Glauber dynamics of the Ising model with mixed couplings in a field on the ruby lattice 3.4.6.4

Every site of the ruby lattice 3.4.6.4 (each site has 2 hexagon bonds and 2 triangle bonds) has a spin + or −. A configuration's weight has a factor 2/5 per hexagon bond with equal spins, 5/3 per triangle bond with equal spins and 5 per +. At rate 1 each site is redrawn given the rest. Bound the generator's least nonzero decay rate Δ, for all large periodic systems whose sides are multiples of 6 cells.

All bounds and ranges are rounded outwards (lower limits down, upper ones up). The percentage width comes from the printed bounds.

Dobrushin's bound. A one-site difference between two coupled copies heals at rate 1. It spreads to a neighbour no faster than its influence, the total variation by which it changes that neighbour's law. So Δ ≥ 1 − Σ influence. Throughout, outside neighbours are treated as independent, even if shared or adjacent, which only adds cases. A site's law, as one neighbour (the partner) changes, with one row for each value of its odds:
other neighbours | odds +:− without the partner | P(+) if the partner is +, − | influence (decimals rounded up)
hexagon bond:
hexagon +, triangle ++ | 50:9 | 20/29, 125/134 | 945/3886
hexagon +, triangle +− | 2:1 | 4/9, 5/6 | 7/18
hexagon +, triangle −− | 18:25 | 36/161, 9/14 | 135/322
hexagon −, triangle ++ | 625:18 | 125/134, 3125/3161 | 0.0558
hexagon −, triangle +− | 25:2 | 5/6, 125/129 | 35/258
hexagon −, triangle −− | 9:2 | 9/14, 45/49 | 27/98
triangle bond:
hexagon ++, triangle + | 4:3 | 20/29, 4/9 | 64/261
hexagon ++, triangle − | 12:25 | 4/9, 36/161 | 320/1449
hexagon +−, triangle + | 25:3 | 125/134, 5/6 | 20/201
hexagon +−, triangle − | 3:1 | 5/6, 9/14 | 4/21
hexagon −−, triangle + | 625:12 | 3125/3161, 125/129 | 0.0197
hexagon −−, triangle − | 75:4 | 125/129, 45/49 | 320/6321
Here 1 − (2·135/322 + 2·64/261) is about −0.33, so it fails.

Pairs. Minus the generator is a sum H of projectors hₓ = 1 − (conditional average over site x), which commute unless adjacent, so H² ≥ H + Σ{h,h′} over bonds. Also {h,h′} ≥ −c(h + h′), with c the two sites' maximal correlation given the rest. The largest distinct values:
bond | their odds without each other | joint weights | c²
hexagon | 18:25, 18:25 | [[324,1125], [1125,625]] | 1063125²/(1449·1750·1449·1750) = 18225/103684
triangle | 4:3, 4:3 | [[80,36], [36,45]] | 2304²/(116·81·116·81) = 4096/68121
So the largest c on each bond equals the largest influence, and this gains nothing on Dobrushin.

Clusters. A semidefinite program shares the products in H² among the bonds and the connected sets of k sites, so that each set's Σb{h,h′} + Σah is ≥ 0 for every boundary. Then Δ ≥ 1 − Σa, summed over the sets that contain a site.
k | shapes | boundary cases | Δ ≥ (each a constant) | Δ ≥ (each a depends on the neighbours) | unknowns in the latter | seconds
2 | 2 | 42 | fails (≈ −0.33) | fails (≈ −0.032) | 24 | 0.02
3 | 3 | 259 | fails (≈ −0.21) | 0.0236 | 100 | 0.4
4 | 7 | 1645 | fails (≈ −0.11) | 0.0623 | 273 | 17
Without the positive products of non-neighbours, k = 4 gives 0.0364.

Upper bound. Δ ≤ ⟨H²⟩/⟨H⟩ for any test function. Take Σεₓuₓ, with u = 1, −1 on +, − and ε changing sign across hexagon bonds only. With dₓ = hₓuₓ, the ratio is 1 + 2Σ_bonds Re(ε*ε′)⟨dd′⟩/Σ_sites |ε|²⟨d²⟩. Each average lies between its extremes over all boundary conditions of a surrounding patch:
patch | ⟨d²⟩ | ⟨dd′⟩ hexagon | ⟨dd′⟩ triangle | Δ ≤
8 sites (0.02 s) | 0.288 to 0.84 | 0.043 to 0.22 | −0.194 to −0.022 | 0.846
10 sites (0.02 s) | 0.352 to 0.815 | 0.054 to 0.218 | −0.184 to −0.04 | 0.770
14 sites (0.04 s) | 0.405 to 0.778 | 0.082 to 0.216 | −0.176 to −0.06 | 0.635
20 sites (0.6 s) | 0.447 to 0.74 | 0.102 to 0.186 | −0.161 to −0.064 | 0.552
Per cell, the last is 1 + (−12·0.102 − 12·0.064)/(6·0.74). So 0.0623 ≤ Δ ≤ 0.552, a width of 89% of the upper bound.